Quantum bond vibrations in the anion of pentacene, C₂₂H₁₄⁻

In a Su–Schrieffer–Heeger model without Coulomb terms, 23 π electrons in all, each of spin ½, move on 22 carbon atoms, bonded along 1–2–3–4–5–6–7–8–9–10–11–12–13–14–15–16–17–18–19–20–21–22–1, 4–21, 6–19, 8–17, 10–15. The one-electron matrix h has −t on each of the 26 bonds, and each t is the coordinate of its own untruncated oscillator, with the potential (t − 1)²/κ and the quantum ω. In units of an unstrained bond's hopping, κ = 0.8 and ω = 0.1. Enclose the ground energy E, counted from the free oscillators' zero-point energy.

Bounds are rounded outwards (lower ones down, upper ones up), and both terms of a bond's energy are rounded so as to lower it. The tables' gaps come from the printed numbers.

At t = 1, det(x + h) = (x − 1)²(x + 1)²(x − 2)(x + 2)(x² − x − 1)(x² + x − 1)(x² − x − 3)(x² + x − 3)(x⁴ + 2x³ − 3x² − 4x + 1)(x⁴ − 2x³ − 3x² + 4x + 1). The occupied Hückel levels are −2.496, −2.303, −2.000, −1.618, −1.496, −1.303, −1.220, −1.000, −1.000, −0.618, −0.220, 0.220, the last singly, which before rounding give −30.324. A Lewis structure that doubles 1–22, 2–3, 4–21, 5–6, 7–8, 9–10, 11–12, 13–14, 15–16, 17–18, at t = 1.8, gives E ≤ −10·2.8 = −28.

At any geometry the electrons' energy is at least −tr|X| + μ, with X = h − μ, and tr|X| ≤ tr(A + XA⁻¹X)/2 for every matrix A > 0. That is quadratic in the t's, so H lies above a set of softened harmonic oscillators. For μ = 0 and a diagonal A, each atom adds −A/2. A bond gains −ct², with c the mean of 1/A on its two atoms, and its ground energy is −c/(1 − κc) + (ω/2)(√(1 − κc) − 1).
A = 2.3, as in McClelland's bound, gives E ≥ −22·1.15 − 26(0.6667 + 0.0097) = −42.8864. Better, take A = 2.2 on the 14 atoms with two bonds and 2.6 on the eight atoms with three bonds:
six bonds of type 2–2: c = 5/11, 1 − κc = 7/11, energy −0.7143 − 0.0102
16 bonds of type 2–3: c = 60/143, 1 − κc = 95/143, energy −0.6316 − 0.0093
four bonds of type 3–3: c = 5/13, 1 − κc = 9/13, energy −0.5556 − 0.0084
So E ≥ −(14·2.2 + 8·2.6)/2 − 6·0.7245 − 16·0.6409 − 4·0.564 = −42.6574.

From above, relaxing the bonds to t = 1 + κp, with p the bond order, moves the levels to −3.61, −3.35, −2.93, −2.39, −2.24, −1.96, −1.79, −1.53, −1.39, −0.99, −0.37, 0.37, at an elastic cost of 7.214. From the unrounded levels, that determinant gives E ≤ −37.518, and mixing in states with one phonon and one electron–hole pair gives E ≤ −37.616 (40 ms). The tables give upper minus lower bound relative to the upper bound's gain over Hückel, here 7.292. The choice A = |X|, with μ at the Fermi level, makes the inequality exact at one geometry, but here μ lies on the half-filled level, so |X| is singular. The first two rows are worked above, and the last bound is a separate certificate with a full matrix A.
A | E ≥ | gap
a number | −42.8864 | 72%
by number of bonds | −42.6574 | 69%
optimized (50 ms) | −38.113 | 6.8%

The optimized A leaves frequencies of 0.41 to 0.83 times ω. Against the determinant it loses 0.595, 26% of that in the potential's minimum and 74% in zero-point energy, while the phonon admixture gains 0.098. Uncertified:
bonds | relaxed t | mean t in the lower bound
1–2, 12–13 | 1.45 | 1.45
1–22, 2–3, 11–12, 13–14 | 1.60 | 1.59
3–4, 10–11, 14–15, 21–22 | 1.42 | 1.42
4–5, 5–6, 8–9, 9–10, 15–16, 16–17, 19–20, 20–21 | 1.48 | 1.47
4–21, 10–15 | 1.39 | 1.39
6–7, 7–8, 17–18, 18–19 | 1.47 | 1.46
6–19, 8–17 | 1.35 | 1.35

one change | range of relaxed t | E ≥, optimized A | E ≤ | gap
ω = 0.03 | as above | −37.781 | −37.549 | 3.2%
ω = 0.3 | as above | −38.921 | −37.779 | 15%
ω = 0.5 | as above | −39.650 | −37.915 | 23%
ω = 1 | as above | −41.316 | −38.182 | 40%
κ = 0.1 | 1.04 to 1.07 | −31.349 | −31.238 | 12%
κ = 0.2 | 1.09 to 1.14 | −32.329 | −32.151 | 9.7%
κ = 0.3 | 1.13 to 1.22 | −33.301 | −33.063 | 8.7%
κ = 1.2 | 1.52 to 1.92 | −41.951 | −41.257 | 6.3%
κ = 1.5 | 1.65 to 2.18 | −44.843 | −43.991 | 6.2%